When does a Dirac level dive? Critical couplings of the softened Coulomb field r/(r² + 16) in two dimensions

In the continuum in two dimensions (ħ = c = 1, unit mass), the radial Dirac equations are G′ + κG/r = (1 + E − V)F and F′ − κF/r = (1 − E + V)G. Here V = −ζf, with f = r/(r² + 16). For κ = −1/2, 1/2 and −3/2, bound the ζ at which the lowest level reaches the lower continuum, E = −1. Errors are relative to that ζ.

Bounds are rounded outwards (lower ones down, upper ones up). Errors come from the printed numbers.

At E = −1, eliminating F leaves the form ∫[(G′ + κG/r)²/(ζf) + (2 − ζf)G²] dr, which is positive until the level dives. Completing the square with any y(r) gives ζ ≥ inf L, where L = (2 + y′ − 2κy/r)/((1 + y²)f). Setting the form to zero for a trial G, with averages in G², gives ζ ≤ (1 + √(1 + PK))/P, with P = ⟨f⟩ and K = ⟨(G′/G + κ/r)²/f⟩. From a simple start, and with coefficients from convex optimization, each step adds the term that does best and can be rounded and proved in interval arithmetic, with near ties going to the shorter formula. A few of the others, picked by rank, are compared with it, using unrounded and uncertified optima. The tables give L at a few radii, the lower bound's error, and the time to round and prove it. Errors are measured from the middle of a validated node count's interval.

Take κ = −1/2.
1. With y = 0.06, L = (2 + 0.06/r)/(1.0036f) ≥ 16, tightest at r ≈ 4.0.
2. Adding r/(1 + r²) removes 57% of the error. That gain would be 89% as large with r e^(−r) and 12% with r/(5 + r). With y = 0.5 − 1.89r/(1 + r²), y′ + y/r = 0.5/r − 3.78/(1 + r²)² and L ≥ 16.77, tightest at r ≈ 4.5.
3. Adding r e^(−2r) removes 75% of the error. That gain would be 57% as large with r/√(400 + r²) and 20% with ln(1 + 0.5r). With y = 0.78 − 3.3r/(1 + r²) + 5r e^(−2r), y′ + y/r = 0.78/r − 6.6/(1 + r²)² + 10(1 − r)e^(−2r) and L ≥ 17.21, tightest at r ≈ 2.1 and 4.9.
4. Adding r/√(400 + r²) removes 93% of the error. That gain would be 99.9% as large with e^(−0.05r) and 45% with 1/(5 + r). With y = 0.12 − 1.815r/(1 + r²) + 1.4r e^(−2r) + 1.5996r/√(400 + r²), y′ + y/r = 0.12/r − 3.63/(1 + r²)² + 2.8(1 − r)e^(−2r) + 1.5996(800 + r²)/(400 + r²)^(3/2) and L ≥ 17.343, tightest at r ≈ 3.1 and 5.6.
A node count gives 17.3534 < ζ < 17.3535.
step | L(2) | L(3.2) | L(4.4) | L(5.7) | L(8) | error | time
1 | 20.2 | 16.5 | 16.1 | 17.0 | 20.0 | 7.8% | 20 ms
2 | 19.70 | 17.41 | 16.77 | 17.19 | 19.24 | 3.4% | 0.2 s
3 | 17.23 | 17.36 | 17.24 | 17.30 | 18.39 | 0.83% | 0.2 s
4 | 17.483 | 17.344 | 17.346 | 17.343 | 17.347 | 0.060% | 0.4 s
G = √r e^(−0.2r) has P ≈ 0.101614 and K = ⟨0.2²/f⟩ = 0.456, so ζ ≤ 20.0 (15%). G = r³ e^(−0.08r²) has P ≈ 0.119941 and K = ⟨(2.5/r − 0.16r)²/f⟩ ≈ 1.47562, so ζ ≤ 17.383 (0.17%).

Take κ = 1/2.
1. With y = −0.06, L = (2 + 0.06/r)/(1.0036f) ≥ 16, tightest at r ≈ 4.0.
2. Adding 1/√r removes 96% of the error. That gain would be 98% as large with r/√(25 + r²). With y = 1.53 − 3.35/√r, y′ − y/r = −1.53/r + 5.025/r^(3/2) and L ≥ 17.558, tightest at r ≈ 5.0.
3. Adding r/(1 + r²) removes 76% of the error. That gain would be 86% as large with r e^(−0.2r). With y = 2.3 − 6.85/√r + 4.164r/(1 + r²), y′ − y/r = −2.3/r + 10.275/r^(3/2) − 8.328r²/(1 + r²)² and L ≥ 17.608, tightest at r ≈ 3.3 and 5.8.
A node count gives 17.62374 < ζ < 17.62375.
step | L(2) | L(3.4) | L(4.6) | L(5.9) | L(8) | error | time
1 | 20.2 | 16.3 | 16.2 | 17.2 | 20.0 | 9.2% | 10 ms
2 | 17.678 | 17.613 | 17.566 | 17.610 | 18.141 | 0.37% | 0.2 s
3 | 17.788 | 17.609 | 17.616 | 17.609 | 17.703 | 0.089% | 0.2 s
G = r^(3/2) e^(−0.35r) has P ≈ 0.109202 and K = ⟨(2/r − 0.35)²/f⟩ = 2.52, so ζ ≤ 19.5 (11%). G = r^(7/2) e^(−0.085r²) has P ≈ 0.1199992 and K = ⟨(4/r − 0.17r)²/f⟩ = 0.2786875√17 √π ≈ 2.036652, so ζ ≤ 17.6295 (0.033%).

Take κ = −3/2.
1. With y = 0.2, L = (2 + 0.6/r)/(1.04f) ≥ 16.5, tightest at r ≈ 4.3.
2. Adding r/(1 + r²) removes 49% of the error. That gain would be 84% as large with r e^(−r). With y = 0.5 − 1.5r/(1 + r²), y′ + 3y/r = 1.5/r − 3(2 + r²)/(1 + r²)² and L ≥ 17.03, tightest at r ≈ 4.5.
3. Adding e^(−r) removes 88% of the error. That gain would be 92% as large with r/√(1 + r²). With y = 0.96 − 3.88r/(1 + r²) + 3.4e^(−r), y′ + 3y/r = 2.88/r − 7.76(2 + r²)/(1 + r²)² + 3.4(3/r − 1)e^(−r) and L ≥ 17.522, tightest at r ≈ 2.7 and 5.2.
A node count gives 17.5876 < ζ < 17.5877.
step | L(2) | L(3.4) | L(4.5) | L(5.8) | L(8) | error | time
1 | 22.1 | 17.0 | 16.5 | 17.3 | 20.0 | 6.2% | 20 ms
2 | 20.10 | 17.54 | 17.04 | 17.49 | 19.47 | 3.2% | 60 ms
3 | 17.768 | 17.553 | 17.541 | 17.548 | 18.139 | 0.37% | 0.2 s
G = r^(3/2) e^(−0.41r) has P ≈ 0.111344 and K = ⟨0.41²/f⟩ = 72898/46875 ≈ 1.55516, so ζ ≤ 18.8 (6.9%). G = r³ e^(−0.078r²) has P ≈ 0.119814 and K = ⟨(1.5/r − 0.156r)²/f⟩ ≈ 1.91533, so ζ ≤ 17.601 (0.076%).

The local and trial bounds alone prove that κ = −1/2 dives before κ = −3/2, and prove that κ = −3/2 dives before κ = 1/2.